Handy–Bessis bounds for the potential 8/r⁸ + 8/r⁵ + 2r + 0.1r³ + r⁴ (three dimensions, ℓ = 0)

A particle in three dimensions has H = p² + V(r), with V = 8/r⁸ + 8/r⁵ + 2r + 0.1r³ + r⁴ and ħ = 2m = 1. Its angular momentum is ℓ = 0. Bound the lowest level of this sector, E₀.

Bounds, including derived ones, are rounded outwards (lower ones down, upper ones up). Widths come from the printed numbers.

The reduced radial function u obeys −u″ + Uu = Eu, with U = V, and vanishes at the origin faster than any power. The lowest state has no node, so μₜ = ∫rᵗu dr are the moments of a positive measure. For a test function h, (H − E)h = R with
  R = −h″ + (r⁴ + 0.1r³ + 2r + 8r⁻⁵ + 8r⁻⁸ − E)h.
At E = E₀, ∫Ru dr = 0. Taking h = rᵗ for any integer t gives
  μₜ₊₄ + 0.1μₜ₊₃ + 2μₜ₊₁ − Eμₜ − t(t − 1)μₜ₋₂ + 8μₜ₋₅ + 8μₜ₋₈ = 0
With μ₀ = 1, in terms of E, μ₁, μ₋₁, μ₂, μ₋₂, μ₃, μ₋₃, μ₄, μ₋₄, μ₅, μ₋₅ and μ₋₆,
  μ₋₈ = (10E − 20μ₁ − μ₃ − 10μ₄ − 80μ₋₅)/80
  μ₋₉ = (−20 + 10Eμ₋₁ − μ₂ − 10μ₃ + 20μ₋₃ − 80μ₋₆)/80
  μ₋₇ = (10Eμ₁ − 20μ₂ − μ₄ − 80μ₋₄ − 10μ₅)/80
  μ₋₁₀ = (−μ₁ − 10Eμ₁ − 20μ₋₁ + 10μ₂ + 10Eμ₋₂ + μ₄ + 140μ₋₄ + 10μ₅)/80

Their Hankel matrix must be positive, also when weighted by r. Where that fails, some h has R > 0, which the integral above forbids at E₀. At E = 13,
  h = r³ − 6r² + 12.3r − 9.76 + 2.7r⁻¹
  h″ = 6r − 12 + 5.4r⁻³
  R = r⁷ − 5.9r⁶ + 11.7r⁵ − 6.53r⁴ − 23.276r³ + 102.87r² − 185.42r + 144.28 − 35.1r⁻¹ + 8r⁻² − 53.4r⁻³ + 98.4r⁻⁴ − 70.08r⁻⁵ − 26.4r⁻⁶ + 98.4r⁻⁷ − 78.08r⁻⁸ + 21.6r⁻⁹
R is positive for r > 0, with minimum 0.12 at r ≈ 1.39. As h > 0 too, the local energy E + R/h exceeds E, and E₀ > 13 (Barta).
At E = 18,
  h = r⁴ − 10r³ + 39r² − 74.9r + 74.12 − 36.3r⁻¹ + 7r⁻²
  h″ = 12r² − 60r + 78 − 72.6r⁻³ + 42r⁻⁴
  R = r⁸ − 9.9r⁷ + 38r⁶ − 69r⁵ + 28.63r⁴ + 229.112r³ − 860.43r² + 1557.14r − 1484.76 + 675.4r⁻¹ − 206r⁻² + 384.6r⁻³ − 633.2r⁻⁴ + 512.96r⁻⁵ + 21.6r⁻⁶ − 543.2r⁻⁷ + 592.96r⁻⁸ − 290.4r⁻⁹ + 56r⁻¹⁰
R is positive for r > 0, with minimum 0.034 at r ≈ 1.84. Here h changes sign at r ≈ 0.839 and 2.23. Kept only where h < 0, so that hR < 0, the test function is a trial state of energy below E, so E₀ < 18.
The table has the best bounds found as more moments are used, each with an exactly checked h. Diagonalization guides the search for E. The interval's width is relative to the first excitation energy in this sector, E₁ − E₀ ≈ 14.1.

moments | matrix size | E₀ | width | seconds
r⁻⁷ to r⁵ | 7 | ≥ 8.7 | — | 0.04
r⁻⁸ to r⁶ | 8 | ≥ 8.7 | — | 0.06
r⁻⁹ to r⁷ | 9 | ≥ 14.0 | — | 0.07
r⁻¹¹ to r⁹ | 11 | [15.58, 17.0] | 0.10 | 0.1
r⁻¹³ to r¹¹ | 13 | [15.90, 16.006] | 0.0075 | 0.2
r⁻¹⁵ to r¹³ | 15 | [15.9793, 15.9875] | 5.8×10⁻⁴ | 0.3
r⁻¹⁷ to r¹⁵ | 17 | [15.98402, 15.9847] | 4.8×10⁻⁵ | 0.5
r⁻²¹ to r¹⁹ | 21 | [15.9841290, 15.9841328] | 2.7×10⁻⁷ | 1

With moments from r⁻¹¹ to r⁹: without the matrix weighted by r, only E₀ ≥ 7.9 is found.

Let E* be the lowest level for ℓ = 1. With test functions h,
  R = −h″ + (r⁴ + 0.1r³ + 2r + 2r⁻² + 8r⁻⁵ + 8r⁻⁸ − E)h
  μₜ₊₄ + 0.1μₜ₊₃ + 2μₜ₊₁ − Eμₜ − (t + 1)(t − 2)μₜ₋₂ + 8μₜ₋₅ + 8μₜ₋₈ = 0
  μ₋₈ = (10E − 20μ₁ − 20μ₋₂ − μ₃ − 10μ₄ − 80μ₋₅)/80
  μ₋₉ = (−20 + 10Eμ₋₁ − μ₂ − 10μ₃ − 80μ₋₆)/80
  μ₋₇ = (10Eμ₁ − 20μ₋₁ − 20μ₂ − μ₄ − 80μ₋₄ − 10μ₅)/80
At E = 14,
  h = r³ − 6r² + 12.4r − 10 + 2.8r⁻¹
  h″ = 6r − 12 + 5.6r⁻³
  R = r⁷ − 5.9r⁶ + 11.8r⁵ − 6.76r⁴ − 24.2r³ + 109.08r² − 197.6r + 145.6 − 14.4r⁻¹ − 12r⁻² − 48r⁻³ + 99.2r⁻⁴ − 72r⁻⁵ − 25.6r⁻⁶ + 99.2r⁻⁷ − 80r⁻⁸ + 22.4r⁻⁹
R is positive for r > 0, with minimum 0.16 at r ≈ 1.43. Also h > 0, so E* > 14.
At E = 19,
  h = r⁴ − 10r³ + 39r² − 74.9r + 74.127 − 36.31r⁻¹ + 7r⁻²
  h″ = 12r² − 60r + 78 − 72.62r⁻³ + 42r⁻⁴
  R = r⁸ − 9.9r⁷ + 38r⁶ − 69r⁵ + 27.637r⁴ + 239.1027r³ − 897.431r² + 1612.054r − 1481.033 + 562.09r⁻¹ − 64.746r⁻² + 312r⁻³ − 619.2r⁻⁴ + 513.016r⁻⁵ + 21.52r⁻⁶ − 543.2r⁻⁷ + 593.016r⁻⁸ − 290.48r⁻⁹ + 56r⁻¹⁰
R is positive for r > 0, with minimum 0.011 at r ≈ 1.15. Here h changes sign at r ≈ 0.823 and 2.22, so E* < 19.
Moments from r⁻²¹ to r¹⁹ put E* in [16.9850893, 16.9850938], and E* − E₀ in [1.0009565, 1.0009648].